Cutting a 12-site piece of the triangular lattice into fragments: lower bounds in the attractive Hubbard model

The sites, with one orbital each, lie on a triangular grid:

   1       2   3
 4   5   6   7   8   9
      10      11  12

The 19 nearest-neighbour bonds are 2–3, 4–5–6–7–8–9, 11–12, 1–4, 1–5, 2–6, 2–7, 3–7, 3–8, 5–10, 6–10, 7–11, 8–11, 8–12 and 9–12. The Hamiltonian is H = −t Σ hᵢⱼ + U Σ nᵢ↑nᵢ↓, where hᵢⱼ = Σσ (c†ᵢσ cⱼσ + h.c.) hops along a bond. Here t = 1 and U = −2, so energies are in units of t.

We bound E₀, the lowest energy of this finite lattice model with 11 electrons, using interacting pieces of at most six sites.

Bounds are rounded outwards (lower ones down, upper ones up, after a tiny safety margin that can shift even round values). Gaps and percentages come from the printed numbers.

From above, the best determinant found gives −23.122 and a Lanczos vector of spin 1/2 over 731,808 determinants gives E₀ ≤ −23.682, with a hopping energy of −17.2. For a lower bound, put xᵢ = nᵢ − 1 and qᵢ = xᵢ²/2. Since Σxᵢ = −1, the on-site terms equal −2Σqᵢ + 1, and any multiple μ(Σxᵢ + 1) can be subtracted. If H is cut into pieces, E₀ is at least the sum of their lowest eigenvalues, each taken over all electron numbers N and spins S (Anderson's bound).

Start with the triangles. Each term is shared equally among those of the eight pieces that contain it. Here μ = 1.2, which leaves a constant of −0.2. Like pieces share a row.

piece | how many | N, S | energy ≥
−(h₁₄ + h₁₅ + h₄₅) − 2(q₁ + q₄) − q₅ − 1.2(x₁ + x₄) − 0.6x₅ | 1 | 6, 0 | −5.501
−h₂₃ − 0.5(h₂₇ + h₃₇) − (q₂ + q₃) − 0.5q₇ − 0.6(x₂ + x₃) − 0.3x₇ | 2 | 4, 0 | −3.121
−(h₂₆ + h₆₇) − 0.5h₂₇ − (q₂ + q₆) − 0.5q₇ − 0.6(x₂ + x₆) − 0.3x₇ | 1 | 4, 0 | −3.673
−0.5(h₃₇ + h₇₈) − h₃₈ − q₃ − 0.5(q₇ + q₈) − 0.6x₃ − 0.3(x₇ + x₈) | 2 | 4, 0 | −3.010
−(h₅₆ + h₅,₁₀ + h₆,₁₀) − (q₅ + q₆) − 2q₁₀ − 0.6(x₅ + x₆) − 1.2x₁₀ | 1 | 4, 0 | −4.788
−(h₈₉ + h₉,₁₂) − 0.5h₈,₁₂ − 0.5q₈ − 2q₉ − q₁₂ − 0.3x₈ − 1.2x₉ − 0.6x₁₂ | 1 | 4, 0 | −4.139

So E₀ ≥ −0.2 − 5.501 − 2×3.121 − 3.673 − 2×3.010 − 4.788 − 4.139 = −30.563. The pieces' ground states disagree: ⟨h₂₇⟩ is −0.61 in {2, 6, 7} but 0.03 in {2, 3, 7} (the symmetry-averaged trial state has 0.96), and ⟨q₇⟩ is 0.310 in {7, 8, 11} but 0.498 in {2, 3, 7} (the trial state has 0.308). Moving a little of a term to the piece where it contributes the higher energy raises the sum.

The next table tunes the shares, then adds a free-electron piece that spans the whole graph (its minimum is −Σ|one-electron levels|), and then lets overlapping pieces trade terms Sᵢ·Sⱼ, xᵢxⱼ and longer hops that cancel in the sum. Each entry has its own tuned μ. A piece that lies inside a larger one is dropped.

pieces | how many | sites in each | equal | tuned | free piece | trades | gap/hopping energy | seconds
bonds | 19 | 2 | −42.34 | −41.64 | −27.62 | −27.62 | 23% | 2.9
stars (a site and its neighbours) | 4 | 5–6 | −26.34 | −24.77 | −24.67 | −24.34 | 3.8% | 13
connected triples | 32 | 3 | −33.17 | −29.10 | −26.21 | −26.05 | 14% | 10
triangles | 8 | 3 | −29.83 | −29.37 | −26.23 | −26.22 | 15% | 1.4
connected sets of four | 51 | 4 | −31.96 | −25.80 | −25.36 | −25.15 | 8.5% | 66
fused triangles (joined in pairs where they share a bond) | 7 | 3–4 | −28.17 | −26.45 | −25.57 | −25.46 | 10% | 1.6

For the stars, the three steps remove 59%, 4% and 12% of the equal shares' gap.

Here is a whole certificate on the stars, with the shares from the column “free piece” rounded. Here μ = 0.29, which leaves a constant of 0.71. A piece's slack is its mean in the trial state less its bound.

piece | copies | N, S | energy ≥ | slack
−(h₁₄ + h₁₅ + h₄₅) − 0.35h₅₆ − 0.72h₅,₁₀ − 0.07h₆,₁₀ − 2(q₁ + q₄) − 2.1q₅ + 0.1q₆ − 0.97q₁₀ − 0.29(x₁ + x₄) − 0.13x₅ − 0.06x₆ + 0.04x₁₀ | 1 | 5, 1/2 | −6.638 | 0.088
−0.59h₂₃ − 0.28h₂₆ − 0.76h₂₇ − 0.71h₃₇ − 0.31h₃₈ − 0.4h₆₇ − 0.38h₇₈ − 0.45h₇,₁₁ − 1.98q₂ − 2.04q₃ − 0.25q₆ − 2.12q₇ − 0.05q₈ + 0.01q₁₁ − 0.17x₂ − 0.19x₃ + 0.01x₆ + 0.04x₈ + 0.11x₁₁ | 1 | 4, 0 | −5.493 | 0.413
−0.33h₂₆ + 0.04h₂₇ − 0.39h₅₆ − 0.17h₅,₁₀ − 0.22h₆₇ − 0.6h₆,₁₀ − 0.02q₂ + 0.1q₅ − 1.85q₆ − 1.03q₁₀ + 0.05x₂ − 0.07x₅ − 0.09x₆ + 0.03x₇ − 0.18x₁₀ | 1 | 6, 0 | −2.576 | 0.201
0.01h₃₇ − 0.37(h₃₈ + h₇,₁₁) − 0.28h₇₈ − 0.81h₈₉ − 0.79(h₈,₁₁ + h₈,₁₂) − 0.92h₉,₁₂ − 0.83h₁₁,₁₂ + 0.04q₃ + 0.12q₇ − 1.95q₈ − 2(q₉ + q₁₂) − 2.01q₁₁ + 0.11x₃ − 0.08x₇ − 0.34x₈ − 0.24x₉ − 0.23x₁₁ − 0.21x₁₂ | 1 | 6, 0 | −7.128 | 0.166
−0.41h₂₃ − 0.39h₂₆ − 0.28h₂₇ − 0.3h₃₇ − 0.32h₃₈ − 0.26h₅₆ − 0.11h₅,₁₀ − 0.38h₆₇ − 0.33h₆,₁₀ − 0.34h₇₈ − 0.18h₇,₁₁ − 0.19h₈₉ − 0.21(h₈,₁₁ + h₈,₁₂) − 0.08h₉,₁₂ − 0.17h₁₁,₁₂ − 0.17(x₂ + x₁₁) − 0.21x₃ − 0.09x₅ − 0.15(x₆ + x₁₀) − 0.24x₇ + 0.01x₈ − 0.05x₉ − 0.08x₁₂ | 1 | free | −3.588 | 0.162

So E₀ ≥ 0.71 − 6.638 − 5.493 − 2.576 − 7.128 − 3.588 = −24.713. The slacks add up to 1.030, which is this certificate's gap up to rounding, and 40% of that lies in the piece on {2, 3, 6, 7, 8, 11}. The best entry in the table of all the cuts gives −24.34 ≤ E₀ ≤ −23.682.